Weighted cluster bounds for the t–J–V model on a chain with triangles, four-rings and three sites per cell at n = 7/9

Spin-½ electrons move on an infinite one-dimensional lattice with sites A, B and C in each cell, and the operators c are projected so that no site is doubly occupied. Each cell's bonds, with the far end's cell offset in brackets, are of four types:
  α: A–B
  β: B–C, A–C(1)
  γ: A–B(1)
  δ: B–A(1)
Coordination numbers are 4 for A and B, and 2 for C.

  H = Σ_bonds [−t T_ij + V n_i n_j + J(S_i·S_j − (1/4) n_i n_j)],

with T_ij = Σ_σ (c†_iσ c_jσ + h.c.), n_i = n_i↑ + n_i↓ and S_i the spin at i. Here t = 1, V = 2 and J = 0.4. There are n = 7/9 electrons per site, or 7/3 per cell, and e is the ground-state energy per site. How well do clusters of 2 to 10 sites bound e from below?

Bounds are rounded outwards (lower ones down, upper ones up), and levels are rounded down unless marked “about”; a tiny safety margin can shift even round values. Unless stated otherwise, gaps and percentages come from the printed numbers.

Single bonds. Sharing each site's terms equally among its bonds writes H − μ Σ n_i, with μ = 10.4, as a sum of two-site operators h.
  α, 1 per cell (1 = A, 2 = B): h = −T_12 + 0.4 S_1·S_2 + 1.9 n_1 n_2 − 2.6(n_1 + n_2). With N = 0 to 2 electrons the lowest levels are 0, −3.6 and −3.6.
  β, 2 per cell (1 = B, 2 = C): h = −T_12 + 0.4 S_1·S_2 + 1.9 n_1 n_2 − 2.6 n_1 − 5.2 n_2. The levels are 0, −3.9 − 0.1√269 ≥ −5.5402 and −6.2.
  γ, 1 per cell (1 = A, 2 = B): the same h as α.
  δ, 1 per cell (1 = B, 2 = A): the same h as α.
A cell has ⟨Σ n_i⟩ = 7/3, so e ≥ [−3.6 + 2 × (−6.2) − 3.6 − 3.6 + 10.4 × 7/3]/3 ≥ 0.3555.

Upper bounds come from trial states. Uncorrelated sites, filled at random, have energy 931/486. A Fermi sea with one fixed spin direction on each site (a net spin of 0.06 per site) gives e ≤ 1.1648. Matrix-product states of bond dimension 16, 40 and 100 give e ≤ 0.9786, 0.9676 and 0.9656. A gap is the distance from a lower bound to 0.9656, relative to the energy 931/486 − 0.9656 ≈ 0.9500 gained over the uncorrelated sites.

Anderson's clusters. Averaging a ground state over the lattice's symmetries keeps its energy and gives equivalent terms equal means. The equivalent sites are A ~ B. So if a cluster operator h has the same total coefficient, for each type of term, as one cell of H − μ Σ n_i, then 3e − (7/3)μ = ⟨h⟩, which is at least the lowest level λ of h over all sectors of particle number and Sᶻ. Each bound has its own best μ, and a cluster's means refer to a mixture of the lowest states of h with the right density. Several clusters (I, II, …) may share h, and then their λ add. In equal sharing, each of them counts once for every symmetric copy that it has per cell. The table gives the lower bound on e when each total is shared equally, and when the shares are optimized. Sites are named by position, so B1 is site B of cell 1.
row | sites | shape | bonds | largest sector | equal weights | optimized | gap | seconds
(a) | A0 B1 C1; A0 B0 A1 | triangle; path | 2β 1γ; 1α 1δ | 6 | 0.0720 | 0.5790 | 41% | <0.1
(b) | A0 B0 B1 C1; A0 B0 A1 B1 | triangle, one dangling site; 4-ring | 1α 2β 1γ; 2α 1γ 1δ | 12 | 0.1348 | 0.7666 | 21% | 0.2
(c) | A0 B0 B1 C1; A0 B1 C1 A2 | triangle, one dangling site; triangle, one dangling site | 1α 2β 1γ; 2β 1γ 1δ | 12 | 0.1430 | 0.6649 | 32% | 0.1
(d) | A0 B0 A1 B1 C1 | triangle, 4-ring | 2α 2β 1γ 1δ | 30 | 0.5542 | 0.7902 | 18% | <0.1
(e) | A0 A1 B1 C1 A2 | triangle, two dangling sites | 1α 2β 1γ 1δ | 30 | 0.0516 | 0.8029 | 17% | 0.1
(f) | A0 B0 C0 A1 B1 C1 | triangle, 4-ring, one dangling site | 2α 3β 1γ 1δ | 90 | 0.6839 | 0.7982 | 18% | 0.2
(g) | A0 B0 A1 B1 C1 A2 | triangle, 4-ring, one dangling site | 2α 2β 1γ 2δ | 90 | 0.2375 | 0.8485 | 12% | 0.3
(h) | A0 B0 A1 B1 C1 B2 C2 | two triangles, 4-ring | 2α 4β 2γ 1δ | 210 | 0.5290 | 0.8552 | 12% | 0.6
(i) | B0 A1 B1 A2 B2 C2 A3 | triangle, 4-ring, two dangling sites | 2α 2β 1γ 3δ | 210 | −0.0461 | 0.8762 | 9.4% | 0.4
(j) | A0 B0 A1 B1 C1 A2 B2 C2 | two triangles, two 4-rings | 3α 4β 2γ 2δ | 560 | 0.5557 | 0.8727 | 9.8% | 0.9
(k) | A0 B0 C0 A1 B1 C1 A2 B2 C2 | two triangles, two 4-rings, one dangling site | 3α 5β 2γ 2δ | 1680 | 0.6299 | 0.8768 | 9.3% | 7
(l) | A0 B0 A1 B1 C1 A2 B2 C2 A3 | two triangles, two 4-rings, one dangling site | 3α 4β 2γ 3δ | 1680 | 0.4081 | 0.8995 | 7.0% | 5
(m) | A0 B0 A1 B1 C1 A2 B2 C2 B3 C3 | three triangles, two 4-rings | 3α 6β 3γ 2δ | 4200 | 0.6448 | 0.9095 | 5.9% | 24
(n) | B0 A1 B1 A2 B2 C2 A3 B3 C3 A4 | two triangles, two 4-rings, two dangling sites | 3α 4β 2γ 4δ | 4200 | 0.2552 | 0.9110 | 5.7% | 6
With equal weights (e), (g), (h), (i), (j), (k), (l), (m) and (n) each lose to some smaller cluster. Optimized, (b) with 4 sites beats every equal-weight row. At equal size, optimized (e) beats (d), (i) beats (h) and (n) beats (m) despite having fewer bonds.

Number the sites as listed, from 1. Row (a) has bonds β 13 23, γ 12 in I and α 12, δ 23 in II. Its optimized weights, at μ = 10.59, round to
  h on I = −2(T_13 + T_23)/2 − T_12 + 0.8(S_1·S_3 + S_2·S_3)/2 + 0.4 S_1·S_2 + 3.8(n_1 n_3 + n_2 n_3)/2 + 1.9 n_1 n_2 − 10.18(n_1 + n_2)/2 − 10.59 n_3.
  h on II = −T_12 − T_23 + 0.4 S_1·S_2 + 0.4 S_2·S_3 + 1.9 n_1 n_2 + 1.9 n_2 n_3 − 2.8 n_1 − 5.4 n_2 − 2.8 n_3.
With 0, 1, 2, … electrons the lowest levels are about 0.00, −11.00, −15.374, −15.370 on I; 0.00, −6.02, −7.600, −7.600 on II. The proved minima give e ≥ [−15.3744 − 7.6001 + 10.59 × 7/3]/3 = 0.5785. A separate certificate, not shown, has less rounded coefficients, and its own minima over all particle numbers give 0.5790.

Row (d) has bonds α 12 34, β 15 45, γ 14, δ 23. Its optimized weights, at μ = 8.44, round to
  h = −(T_12 + T_34)/2 − 2(T_15 + T_45)/2 − T_14 − T_23 + 0.4(S_1·S_2 + S_3·S_4)/2 + 0.8(S_1·S_5 + S_4·S_5)/2 + 0.4 S_1·S_4 + 0.4 S_2·S_3 + 1.9(n_1 n_2 + n_3 n_4)/2 + 3.8(n_1 n_5 + n_4 n_5)/2 + 1.9 n_1 n_4 + 1.9 n_2 n_3 − 11.01(n_1 + n_4)/2 − 5.87(n_2 + n_3)/2 − 8.44 n_5.
The levels are about 0.00, −9.20, −14.05, −17.322, −17.323, −16.48. The proved minimum gives e ≥ [−17.3228 + 8.44 × 7/3]/3 ≥ 0.7901. A separate certificate with less rounded coefficients gives 0.7902.

Row (e) has bonds α 23, β 14 34, γ 13, δ 35. Its optimized weights, at μ = 7.51, round to
  h = −T_23 − 0.87 T_14 − 1.13 T_34 − T_13 − T_35 + 0.4 S_2·S_3 − 0.15 S_1·S_4 + 0.95 S_3·S_4 + 0.4 S_1·S_3 + 0.4 S_3·S_5 + 1.9 n_2 n_3 + 0.77 n_1 n_4 + 3.03 n_3 n_4 + 1.9 n_1 n_3 + 1.9 n_3 n_5 − 2.81 n_1 − 1.55 n_2 − 9.11 n_3 − 1.55 n_5 − 7.51 n_4.
The levels are about 0.00, −10.11, −15.107, −15.114, −15.116, −13.94. The proved minimum gives e ≥ [−15.1157 + 7.51 × 7/3]/3 ≥ 0.8025. A separate certificate with less rounded coefficients gives 0.8029.

Row (i) has bonds α 23 45, β 26 56, γ 25, δ 12 34 57. In its certificate, at μ = 7.87, h is the sum over rows of the coefficient times the average of the operators.
operators | equal share | mean at equal shares (uncertified) | optimized coefficient, rounded
T_ij on δ bonds, total −1:
  T_12, T_57 | 2/3 | 0.20 | −0.76
  T_34 | 1/3 | 0.08 | −0.24
S_i·S_j on δ bonds, total 0.4:
  S_1·S_2, S_5·S_7 | 2/3 | −0.01 | 0.24
  S_3·S_4 | 1/3 | −0.66 | 0.16
n_i n_j on δ bonds, total 1.9:
  n_1 n_2, n_5 n_7 | 2/3 | 0.13 | 1.61
  n_3 n_4 | 1/3 | 0.88 | 0.29
n_i on A and B, total −15.74:
  n_1, n_7 | 1/3 | 0.99 | −1.38
  n_2, n_5 | 1/3 | 0.14 | −12.12
  n_3, n_4 | 1/3 | 0.94 | −2.24
The terms that leave no choice add −(T_23 + T_45)/2 − 2(T_26 + T_56)/2 − T_25 + 0.4(S_2·S_3 + S_4·S_5)/2 + 1.9(n_2 n_3 + n_4 n_5)/2 + 0.8(S_2·S_6 + S_5·S_6)/2 + 3.8(n_2 n_6 + n_5 n_6)/2 + 0.4 S_2·S_5 + 1.9 n_2 n_5 − 7.87 n_6.
The levels are about 0.00, −8.95, −14.02, −15.24, −15.714, −15.735, −15.737, −14.70. The proved minimum gives e ≥ [−15.7369 + 7.87 × 7/3]/3 ≥ 0.8754. A separate certificate with less rounded coefficients gives 0.8762. Equal weights let ⟨n_1⟩ exceed ⟨n_2⟩ by 0.85, and the optimum brings both to about 0.69.

Reweighting (i) gains 0.9223, or 91% of its gap at equal weights. By the unrounded bounds of separate runs, reweighting only n_i gives over 99% of that gain, only n_i n_j gives 15%, only S_i·S_j gives 3% and only T_ij gives 1%. Reweighting all but n_i gives 19%, all but n_i n_j gives over 99%, all but S_i·S_j gives over 99% and all but T_ij gives over 99%.

The gap 0.0894 of (i) splits among the terms of H by the difference of their uncertified means:
term | coefficient per site | mean in the bound | in the best trial state | part of the gap
T_ij on α bonds | −1/3 | 0.38267 | 0.28739 | 0.0318
T_ij on β bonds | −2/3 | 0.21518 | 0.19638 | 0.0125
T_ij on γ bonds | −1/3 | 0.53462 | 0.45367 | 0.0270
T_ij on δ bonds | −1/3 | 0.44936 | 0.40557 | 0.0146
S_i·S_j on α bonds | 2/15 | −0.08252 | −0.09292 | −0.0014
n_i n_j on α bonds | 19/30 | 0.41863 | 0.41568 | −0.0019
S_i·S_j on β bonds | 4/15 | −0.32617 | −0.34748 | −0.0057
n_i n_j on β bonds | 19/15 | 0.64596 | 0.64853 | 0.0033
S_i·S_j on γ bonds | 2/15 | −0.01276 | 0.01488 | 0.0037
n_i n_j on γ bonds | 19/30 | 0.38671 | 0.39220 | 0.0035
S_i·S_j on δ bonds | 2/15 | −0.08722 | −0.02909 | 0.0078
n_i n_j on δ bonds | 19/30 | 0.40789 | 0.39863 | −0.0059
These approximate parts add up to 0.0893.

Result: 0.9110 ≤ e ≤ 0.9656, a gap of 5.7%. The lower bound comes from row (n), by a separate certificate that is not shown. The best mean-field energy found, 1.1648, is too high by 0.1992 to 0.2538.